Lowest energy at 5 flux quanta per cell in a rectangular lattice with plane group p2mg

A spinless charge in the infinite plane has H = (−i∇ − A)² + V, with

V = −1.5 C₁ − 1.5 C₂
C₁ = sin x sin y
C₂ = cos 2x cos y

The coordinates are the phases bᵢ·r of the cell's reciprocal basis, so ∇² = ∂x² + 2∂y², with energies in units of ħ²b₁²/2m. Reciprocal vectors G = (h, j) have integer entries, and |G|² = h² + 2j². Lengths are in units of 1/b₁. The field B = curl A is uniform, and B times the cell's area is 2π × 5. Bound the bottom E₀ of the spectrum.

Bounds are rounded outwards (lower ones down, upper ones up) unless marked ≈, and the factors exp(−X/2) and √(1 − exp(−X)) below are rounded up. Percentages come from the printed numbers.

The cell's area is 4π²/√2, so B ≈ 1.125395, and without V the Landau levels are (2n + 1)B. Term by term V ≥ −(1.5×1 + 1.5×1) = −3, and subdividing the cell proves V ≥ v = −2.13. Hence E₀ ≥ B + v ≥ −1.005. By the diamagnetic inequality, E₀ is also at least its value with no field, which plane waves put above −0.271. To mix the two, let K = (−i∇ − A)² ≥ B and write H = 0.6K + (0.4K + V). The bracket is at least the bottom of −0.4∇² + V, which plane waves put above −0.587. So E₀ ≥ 0.6B − 0.587 ≥ 0.088, better than either.

Let P project on the lowest Landau level. It turns a wave exp(iG·r) into exp(−X/2) times a unitary, with X = |G|²/2B. These are the waves of V and V²:

wave | G² | sum of coefficients' sizes ≤ | X | exp(−X/2) ≤
C₁ | 3 | 1 | 1.333 | 0.514
C₂ | 6 | 1 | 2.67 | 0.264
C₃ = cos 2x | 4 | 1 | 1.777 | 0.412
C₅ = sin x sin 2y | 9 | 1 | 4.00 | 0.136
C₆ = cos 2x cos 2y | 12 | 1 | 5.33 | 0.070
C₇ = cos 4x | 16 | 1 | 7.11 | 0.029
C₈ = sin 3x sin 2y | 17 | 1 | 7.55 | 0.023
C₉ = cos 4x cos 2y | 24 | 1 | 10.7 | 0.005

So ‖PVP‖ ≤ 1.5×0.514 + 1.5×0.264 = 1.167. Each wave leaks out of the level with amplitude √(1 − exp(−X)), so the squared coupling to higher levels is at most (1.5×0.859 + 1.5×0.965)² ≤ 7.49. It's also at most ‖PV²P‖, and
V² = 1.125 − 0.5625 C₃ − 1.125 C₅ + 0.5625 C₆ + 0.5625 C₇ + 1.125 C₈ + 0.5625 C₉
makes that at most 1.125 + 0.5625×0.412 + 1.125×0.136 + 0.5625×0.07 + 0.5625×0.029 + 1.125×0.023 + 0.5625×0.005 ≤ 1.60. The two blocks of H are at least B − 1.167 ≥ −0.0417 and 3B + v ≥ 1.2461. The 2×2 matrix with that diagonal and squared coupling 1.6 gives E₀ ≥ −0.818, which is no improvement. From above, the level's Gaussian state damps each wave by exp(−X). Centred at (1/2, 1/2)π, where C₁ ≈ 1.00 and C₂ ≈ 0, it gives E₀ ≤ 0.730.

The unitaries for (1, 0) and (0, 1) commute up to exp(±2πi × 1/5), so they reduce to 5×5 clock and shift matrices, times phases exp(iθ₁) and exp(iθ₂). Now let P keep N levels. At each θ, Ritz's method gives an upper bound. Any E < (2N + 1)B + v is a lower one if no eigenvalue falls below it on subtracting [PV²P − (PVP)²]/[(2N + 1)B + v − E] (Schur). The best state's energy is stationary in θ, so a grid of half-spacing δ misses it by at most ½Σ|V(G)|(|h| + |j|)²δ² ≈ 9.75δ², an allowance that the lower bounds include.

N | (2N + 1)B + v | E₀ ≥ | E₀ ≤ | width/(B − E₀) | allowance for θ | time
1 | 1.25 | −0.113 | 0.534 | 88% | 0.012 | 0.2 s
2 | 3.50 | 0.275 | 0.484 | 28% | 0.0013 | 1.3 s
4 | 8.00 | 0.376 | 0.410 | 4.6% | 0.0013 | 1.8 s
8 | 17.00 | 0.3856 | 0.3878 | 0.30% | 0.0013 | 2.7 s
20 | 44.01 | 0.3858 | 0.3872 | 0.19% | 0.0013 | 12 s

So 0.3858 ≤ E₀ ≤ 0.3872, and the lattice lowers the energy by between 0.7381 and 0.7396. The table's percentages take B − E₀ as 0.7381. The lowest level's upper bound alone finds 80% of the proved 0.7381. At other fields:

flux quanta | B | E₀ | B − E₀
0 | 0 | [−0.271, −0.270] | [0.270, 0.271]
3 | 0.6752 | [0.106, 0.111] | [0.564, 0.570]
5 | 1.125395 | [0.3858, 0.3872] | [0.7381, 0.7396]
10 | 2.2508 | [1.214, 1.218] | [1.032, 1.037]